A contact force in a quadratic potential

(a) A particle on the line has H = −d²/dx² − 2δ(x) + V with V = 9x² (ħ²/2m = 1). Enclose its lowest energy E₀.
(b) As in (a), with H = −d²/dx² − 4δ(x) + V.

Bounds are rounded outwards (lower ones down, upper ones up). Gaps and percentages come from the rounded numbers as printed.

(a) The ground state is even, so work on x > 0. The energy is ∫(ψ′² + Vψ²) − ψ(0)². Completing the square with any W gives ∫((ψ′ + Wψ)² + Uψ²), with U = V + W′ − W², plus a boundary term. The boundary term is (W(0) − 1)ψ(0)², so W(0) = 1 gives E₀ ≥ inf U.

For W = 1, U = 9x² − 1, and
  U + 1 = 9x² ≥ 0
so E₀ ≥ −1.

With W = 1 + ax, inf U is largest near a = 1.81. For W = 1 + 2x, U = 9x² + 2 − (4x² + 4x + 1), and
  U − 1/5 = 5x² − 4x + 4/5 = 5(x − 2/5)² ≥ 0
so E₀ ≥ 1/5 = 0.2.

Upper bound. In this form of the energy a trial state needs no condition at 0. Take ψ = (1 + 2x)φ with φ = e^(−3x), so that ψ′/φ = −6x − 1. Averaging over the normalized φ², ⟨xⁿ⁺¹⟩/⟨xⁿ⟩ = (n + 1)/6, so ⟨x⟩ = 1/6, ⟨x²⟩ = 1/18, ⟨x³⟩ = 1/36 and ⟨x⁴⟩ = 1/54. Then
  norm = ⟨4x² + 4x + 1⟩ = 2/9 + 2/3 + 1 = 17/9
  kinetic = ⟨36x² + 12x + 1⟩ = 2 + 2 + 1 = 5
  potential = ⟨36x⁴ + 36x³ + 9x²⟩ = 2/3 + 1 + 1/2 = 13/6
Also ψ(0)²/∫φ² = 6, so E₀ ≤ (5 + 13/6 − 6)/(17/9) = 21/34 < 0.62.

So 0.20 ≤ E₀ ≤ 0.62, a gap of 27% of the height above the sum of min V and the bare contact level (1.54). Numerically (uncertified) E₀ ≈ 0.538. On the same scale the lower bounds −1.00 and 0.20 miss it by 100% and 22%, and the upper by 5.3%.

(b) The energy is ∫(ψ′² + Vψ²) − 2ψ(0)². The boundary term is (W(0) − 2)ψ(0)², so W(0) = 2 gives E₀ ≥ inf U.

For W = 2, U = 9x² − 4, and
  U + 4 = 9x² ≥ 0
so E₀ ≥ −4.

With W = 2 + ax, inf U is largest near a = 0.923. For W = 2 + x, U = 9x² + 1 − (x² + 4x + 4), and
  U + 7/2 = 8x² − 4x + 1/2 = 8(x − 1/4)² ≥ 0
so E₀ ≥ −7/2 = −3.5.

Upper bound. Take ψ = (1 + 3x/2)φ with φ = e^(−7x/2), so that ψ′/φ = −21x/4 − 2. Averaging over the normalized φ², ⟨xⁿ⁺¹⟩/⟨xⁿ⟩ = (n + 1)/7, so ⟨x⟩ = 1/7, ⟨x²⟩ = 2/49, ⟨x³⟩ = 6/343 and ⟨x⁴⟩ = 24/2401. Then
  norm = ⟨9x²/4 + 3x + 1⟩ = 9/98 + 3/7 + 1 = 149/98
  kinetic = ⟨441x²/16 + 21x + 4⟩ = 9/8 + 3 + 4 = 65/8
  potential = ⟨81x⁴/4 + 27x³ + 9x²⟩ = 486/2401 + 162/343 + 18/49 = 2502/2401
Also ψ(0)²/∫φ² = 7, so E₀ ≤ (65/8 + 2502/2401 − 14)/(149/98) < −3.178.

So −3.500 ≤ E₀ ≤ −3.178, a gap of 40% of the height above the sum of min V and the bare contact level (0.796). Numerically (uncertified) E₀ ≈ −3.2036. On the same scale the lower bounds −4.000 and −3.500 miss it by 100% and 37%, and the upper by 3.2%.